H in a tube of radius 15, m = 1, odd in z: from a local energy fitted at a few configurations to a proof

An electron moves at distance r from a charge 1 fixed at the origin, and at distance ρ from the z axis. A hard wall confines it to ρ ≤ 15. E is the lowest level with angular momentum 1 about the z axis that is odd in z. In atomic units
  H = −∇²/2 + V, with V = −1/r.
A large variational calculation gives E ≈ −0.0525050 (computed). The task is to prove a lower bound without a basis set.

The configurations are 0 ≤ ρ ≤ r with ρ ≤ 15. The lowest state is unique and has no nodes beyond those that its symmetry forces, so it is χ times a function of r and ρ, where χ = (x + iy)z. As ∇²χ = 0, ∇²(χf) = χΔf, where Δf = ∇²f + 2∇χ·∇f/χ. Then
  |∇r|² = 1, |∇ρ|² = 1, ∇r·∇ρ = ρ/r, Δr = 6/r, Δρ = 3/ρ.

The local energy of φ = χ exp(−S) is
  W = Hφ/φ = V + ΔS/2 − |∇S|²/2.
For any state ψ of this form, integration by parts gives ⟨ψ|H − W|ψ⟩ = ∫|∇ψ − ψ∇φ/φ|²/2 ≥ 0, so E ≥ inf W (Barta's inequality). Here S must be finite inside the region. It may have cusps, but no kink across a surface, which would add a delta function to W. It is easy to choose the coefficients that maximize the lowest W on a sample of configurations, but that proves nothing, since the optimum tends to push W down wherever it is not sampled. So minimize W numerically to find a counterexample, a simple configuration where W is lower, add it to the sample, and optimize again. The coefficients are rounded one at a time, optimizing the rest again. Rounding can lower W a little. The final bound is a round number just below inf W, and its gap to E comes from the printed numbers. Where W can diverge, the constraint is that its leading coefficient is not negative. Limits are for ε → 0⁺.

Take S = αr + β ln(225 − ρ²) + γρ³/r + δρ⁴/(3 + r)⁴, for which
  W = (3α − 1)/r + 15γρ/(2r) − 5γρ³/r³ − 4β/(225 − ρ²) − 2βρ²/(225 − ρ²)² + 12δρ²/(3 + r)⁴ − 28δρ⁴/(r(3 + r)⁵) + 10δρ⁴/(3 + r)⁶ − (α − γρ³/r² − 4δρ⁴/(3 + r)⁵)²/2 − (3γρ²/r − 2βρ/(225 − ρ²) + 4δρ³/(3 + r)⁴)²/2 − ρ(3γρ²/r − 2βρ/(225 − ρ²) + 4δρ³/(3 + r)⁴)(α − γρ³/r² − 4δρ⁴/(3 + r)⁵)/r.
The last two terms of S were picked by scanning about 50 simple ones, with constants sized from the variational wave function. That scan already optimized S over all configurations, and proved E ≥ −0.05394 with
  S = 0.334r − 0.78 ln(225 − ρ²) − 0.0038ρ³/r + 0.2ρ⁴/(3 + r)⁴.
Here the coefficients are found again from a sample, and the known optimum's gap to E sets how finely to round, and when to stop.

Begin with a sample of typical configurations, drawn at random from the variational wave function and moved to the nearest points of a coarse grid:
  r = 8, ρ = 6 (at 49° to the axis): W ≈ −0.125 + 0.375α − 0.02318β + 3.5156γ + 0.0086568δ − (0.70711α − 0.033672β + 4.773γ + 0.0085353δ)² − (0.029696β − 6.314γ − 0.027601δ)²
  r = 5, ρ = 4 (at 53° to the axis): W ≈ −0.2 + 0.6α − 0.019871β + 3.44γ + 0.012891δ − (0.70711α − 0.021653β + 3.6204γ + 0.013258δ)² − (0.01624β − 4.0729γ − 0.026517δ)²
  r = 8, ρ = 4 (at 30° to the axis): W ≈ −0.125 + 0.375α − 0.019871β + 3.125γ + 0.0089955δ − (0.70711α − 0.013533β + 1.4142γ + 0.001686δ)² − (0.02344β − 3.6742γ − 0.010707δ)²
  r = 17, ρ = 11 (at 40° to the axis): W ≈ −0.058824 + 0.17647α − 0.060836β + 3.4984γ + 0.0038268δ − (0.70711α − 0.096787β + 6.5132γ + 0.0022837δ)² − (0.11405β − 11.512γ − 0.017939δ)²
  r = 11, ρ = 9 (at 55° to the axis): W ≈ −0.0909 + 0.273α − 0.0356β + 3.4γ + 0.00296δ − (0.707α − 0.0723β + 8.52γ + 0.00941δ)² − (0.0508β − 8.98γ − 0.0309δ)²

Round 1. The best coefficients for the sample are about δ = 13, γ = −0.0785, β = −7.172 and α = 0.4037, and the lowest W in it is then −0.04592. That is above the computed E, so W must be lower somewhere else.
A counterexample is r = 15, ρ = 15 − ε (at the wall, perpendicular to the axis), where
  ε²W → −β²/2 − β/2.
With these coefficients that is −22, so W → −∞. Add it to the sample.

Round 2. The best coefficients for the sample are about δ = 3.5, γ = −0.015, β = −1 and α = 0.346, and the lowest W in it is then −0.05149. That is above the computed E, so W must be lower somewhere else.
A counterexample is r = 5, ρ = 5 (perpendicular to the axis), where
  W ≈ −0.2 + 0.6α − 0.02125β + 2.5γ − 0.009727δ − (0.7071α − 0.03536β + 7.071γ + 0.03237δ)².
With these coefficients that is −0.1252. Add it to the sample.

Round 3. The best coefficients for the sample are about δ = 0.18, γ = −0.0042, β = −1 and α = 0.3296, and the lowest W in it is then −0.05311.
A counterexample is r = ε, ρ = ε (at the origin, perpendicular to the axis), where
  εW → 3α − 1.
With these coefficients that is −0.011, so W → −∞. Add it to the sample.

Round 4. The best coefficients for the sample are about δ = 0.23, γ = −0.0045, β = −0.99 and α = 0.3335, and the lowest W in it is then −0.05319.
A counterexample is r = 14.9, ρ = 14.9 (perpendicular to the axis), where
  W ≈ −0.0671141 + 0.201342α − 51.0039β + 2.5γ − 0.00946823δ − (0.707107α − 7.04742β + 21.0718γ + 0.0152743δ)².
With these coefficients that is −0.235. Add it to the sample.

Round 5. The best coefficients for the sample are about δ = 0.23, γ = −0.0045, β = −0.986 and α = 0.334, and the lowest W in it is then −0.05322.
A counterexample is r = 14.8, ρ = 14.8 (perpendicular to the axis), where
  W ≈ −0.067568 + 0.2027α − 13.004β + 2.5γ − 0.0095299δ − (0.70711α − 3.5118β + 20.93γ + 0.015394δ)².
With these coefficients that is −0.210. Add it to the sample.

Round 6. The best coefficients for the sample are about δ = 0.23, γ = −0.0044, β = −0.97 and α = 0.3336, and the lowest W in it is then −0.05324.
A counterexample is r = 14.6, ρ = 14.6 (perpendicular to the axis), where
  W ≈ −0.0684932 + 0.205479α − 3.37895β + 2.5γ − 0.00965442δ − (0.707107α − 1.74388β + 20.6475γ + 0.0156373δ)².
With these coefficients that is −0.1219. Add it to the sample.

Round 7. The best coefficients for the sample are about δ = 0.22, γ = −0.00426, β = −0.94 and α = 0.3337, and the lowest W in it is then −0.05328.
A counterexample is r = 14, ρ = 14 (perpendicular to the axis), where
  W ≈ −0.07143 + 0.2143α − 0.604β + 2.5γ − 0.01004δ − (0.7071α − 0.6827β + 19.8γ + 0.0164δ)².
With these coefficients that is −0.0802. Add it to the sample.

Round 8. The best coefficients for the sample are about δ = 0.19, γ = −0.0038, β = −0.85 and α = 0.334, and the lowest W in it is then −0.05346.
A counterexample is r = 13, ρ = 13 (perpendicular to the axis), where
  W ≈ −0.076923 + 0.23077α − 0.17921β + 2.5γ − 0.010698δ − (0.70711α − 0.3283β + 18.385γ + 0.017779δ)².
With these coefficients that is −0.06042. Add it to the sample.

Round 9. The best coefficients for the sample are about δ = 0.32, γ = −0.0045, β = −0.81 and α = 0.343, and the lowest W in it is then −0.05371.
A counterexample is r = 12, ρ = 7 (at 36° to the axis), where
  W ≈ −0.08333 + 0.25α − 0.02589β + 3.383γ + 0.006345δ − (0.7071α − 0.03281β + 3.369γ + 0.002236δ)² − (0.04569β − 7.036γ − 0.01557δ)².
With these coefficients that is −0.05477. Add it to the sample.

Round 10. The best coefficients for the sample are about δ = 0.2, γ = −0.0035, β = −0.74 and α = 0.3357, and the lowest W in it is then −0.05373.
A counterexample is r = 12, ρ = 12 (perpendicular to the axis), where
  W ≈ −0.083333 + 0.25α − 0.093278β + 2.5γ − 0.011378δ − (0.70711α − 0.20951β + 16.971γ + 0.019309δ)².
With these coefficients that is −0.05490. Add it to the sample.

Round 11. The best coefficients for the sample are about δ = 0.24, γ = −0.0042, β = −0.822 and α = 0.3356, and the lowest W in it is then −0.05381.
A counterexample is r = 9.8, ρ = 6.3 (at 40° to the axis), where
  W ≈ −0.10204 + 0.30612α − 0.023897β + 3.4931γ + 0.0082254δ − (0.70711α − 0.030908β + 3.682γ + 0.0039697δ)² − (0.036828β − 6.5809γ − 0.020181δ)².
With these coefficients that is −0.05402. Add it to the sample.

Round 12. The best coefficients for the sample are about δ = 0.2, γ = −0.0038, β = −0.785 and α = 0.3334, and the lowest W in it is then −0.05386.
A counterexample is r = 12.5, ρ = 12.5 (perpendicular to the axis), where
  W ≈ −0.08 + 0.24α − 0.1243β + 2.5γ − 0.011037δ − (0.70711α − 0.25713β + 17.678γ + 0.018524δ)².
With these coefficients that is −0.05409. Add it to the sample.

Round 13. The best coefficients for the sample are about δ = 0.19, γ = −0.0036, β = −0.75 and α = 0.334, and the lowest W in it is then −0.05388.
No configuration is much lower now. With S = 0.334r − 0.75 ln(225 − ρ²) − 0.0036ρ³/r + 0.19ρ⁴/(3 + r)⁴, the inequality W ≥ −0.05396, with its denominators cleared, was verified rigorously for all configurations by Bernstein subdivision. That proves E ≥ −0.05396, which leaves a gap of 0.0015 to the computed E. This bound is worse than the −0.05394 that the scan had already proved. Without rounding, the lowest W in the sample could reach −0.05385 (computed). So no coefficients can give more than about that, and the rest of the gap needs more terms.